Heat-bath dynamics of sequences of 4 letters with forbidden neighbours

Each site of an infinite chain holds one of a, b, c, d. There may be no string bd, cb, cc, cd, da, dc or dd. All allowed configurations have equal weight. At rate 1 each site is redrawn given all the others. Bound the generator's gap Δ in equilibrium.

All bounds are rounded outwards (lower ones down, upper ones up). The percentage width comes from the printed bounds.

Minus the generator is H = Σhᵢ, with projectors hᵢ = 1 − (conditional average over site i). In each context, with a dot for that site, the odds of a:b:c:d are
1:1:1:0 in a·a b·a
1:1:0:1 in a·b
1:1:0:0 in a·c b·b b·c
Elsewhere its value is forced.
The moves connect all fillings of 3 or more sites, so only constants are invariant.

H² is H plus anticommutators, and only nearby ones can be negative. They obey {hᵢ,hⱼ} ≥ −c(hᵢ + hⱼ), with c the largest canonical correlation below 1 between the two sites, given the rest. The leading cases, one for each nonzero value:
context | joint weights | c²
a··a | [[1,1,1,0], [1,1,1,0], [1,0,0,0], [0,1,0,0]] | (9x − 1)(3x − 1) = 0, x = 1/3
b··a | [[1,1,1,0], [1,1,1,0], [1,0,0,0], [0,0,0,0]] | 2/9
b··b | [[1,1,0,1], [1,1,0,0], [1,0,0,0], [0,0,0,0]] | (9x − 1)(4x − 1) = 0, x = 1/4
b··c | [[1,1,0,0], [1,1,0,0], [1,0,0,0], [0,0,0,0]] | 1/6
So c ≤ 0.578: H² ≥ (1 − 2c)H has coefficient −0.156 and fails.

The transfer matrix on a, b, c, d is [[1,1,1,1], [1,1,1,0], [1,0,0,0], [0,1,0,0]]. From x⁴ − 2x³ − x² − x − 1 = 0 its top eigenvalue is 2.592, with left vector (1, 0.8704, 0.7216, 0.3858) and right (1, 0.8704, 0.3858, 0.3358). Unrounded, these give P(aa) = 0.1781, P(ab) = 0.1551, P(ac) = 0.0687, P(ad) = 0.0598, P(ba) = 0.1551, P(bb) = 0.1350, P(bc) = 0.0598, P(ca) = 0.1286, P(db) = 0.0598.

Upper bounds. A test function Σₓe^(ikx)uₓ gives Δ ≤ f/S, its Dirichlet form over its variance, per site. Below, [w] is 1 where the string w occurs and 0 elsewhere. For u = [a] − [c] at k = π, f sums probability × rate × |change|² over one direction of each move that contributes: (c→a) 0.12855 × 1/3 × 4; (c→b) 0.12855 × 1/3 × 1; (d→a) 0.059823 × 1/3 × 1; a(b→a)a 0.068727 × 1/3 × 1; a(b→a)b 0.059823 × 1/3 × 1; a(b→a)c 0.026515 × 1/2 × 1; b(b→a)a 0.059823 × 1/3 × 1; b(b→a)b 0.052073 × 1/2 × 1; b(b→a)c 0.023080 × 1/2 × 1. S is the Fourier sum of the covariances at all distances, and both come from unrounded values. The best few distinct bounds from each length of string, with k the best multiple of π/2 or π/3 for each u:
u | mean | covariance at distance 0, 1, … | k | S | f | Δ ≤
[a] | 0.462 | 0.249, −0.0351, −0.00704 | π | 0.3101 | 0.1764 | 0.569
[c] | 0.129 | 0.112, −0.0165, 0.00261 | π | 0.155 | 0.0857 | 0.553
[a] − [c] | 0.333 | 0.479, −0.130, 0.0117 | π | 0.7753 | 0.3478 | 0.449
[a] − [d] | 0.402 | 0.360, −0.0432, −0.00497 | π | 0.4478 | 0.2562 | 0.573
[ad] | 0.0598 | 0.0562, −0.00358, −0.00358 | π/2 | 0.0643 | 0.0399 | 0.621
[ca] | 0.129 | 0.112, −0.0165, 0.00261 | π | 0.155 | 0.0857 | 0.553
Optimizing u on 2, 3, 4, 5 sites (5, 15, 38, 99 parameters, 0.09 s) gives Δ ≤ 0.363, 0.3424, 0.34132, 0.34117 at k = π/2.

Lower bounds. Let εₘ be the least nonzero level of m consecutive terms with the worst fixed boundary. Terms more than 1 apart commute, so their products are ≥ 0, and ‖h‖ ≤ 1. Squaring the block and adding its translates, as Knabe did, then gives Δ ≥ (mεₘ − 1)/(m − 1). Gosset and Mozgunov's weights j(m + 1 − j) on the terms give (28/27)(ε₆ − 3/28) at m = 6. A semidefinite program also finds a γ for which H² − γH splits into positive m-term pieces and positive distant products, so Δ ≥ γ.
m | largest matrix | εₘ ≥ | that boundary | Knabe | Gosset–Mozgunov | unknowns in the program | γ | seconds
2 | 8 | 0.4226 | a…a | none | none | 12 | 0.0461 | 0.07
3 | 21 | 0.3344 | a…b | 0.0016 | 0.0477 | 128 | 0.313 | 0.1
4 | 54 | 0.3344 | c…b | 0.112 | 4/25 | 984 | 0.3369 | 0.8
5 | 140 | 0.3419 | a…b | 0.177 | 0.217 | 6946 | 0.34047 | 70
6 | 363 | 0.3419 | c…b | 0.210 | 0.243 | – | not run | 0.3

So 0.34047 ≤ Δ ≤ 0.34117, a width of 0.21% of the upper bound.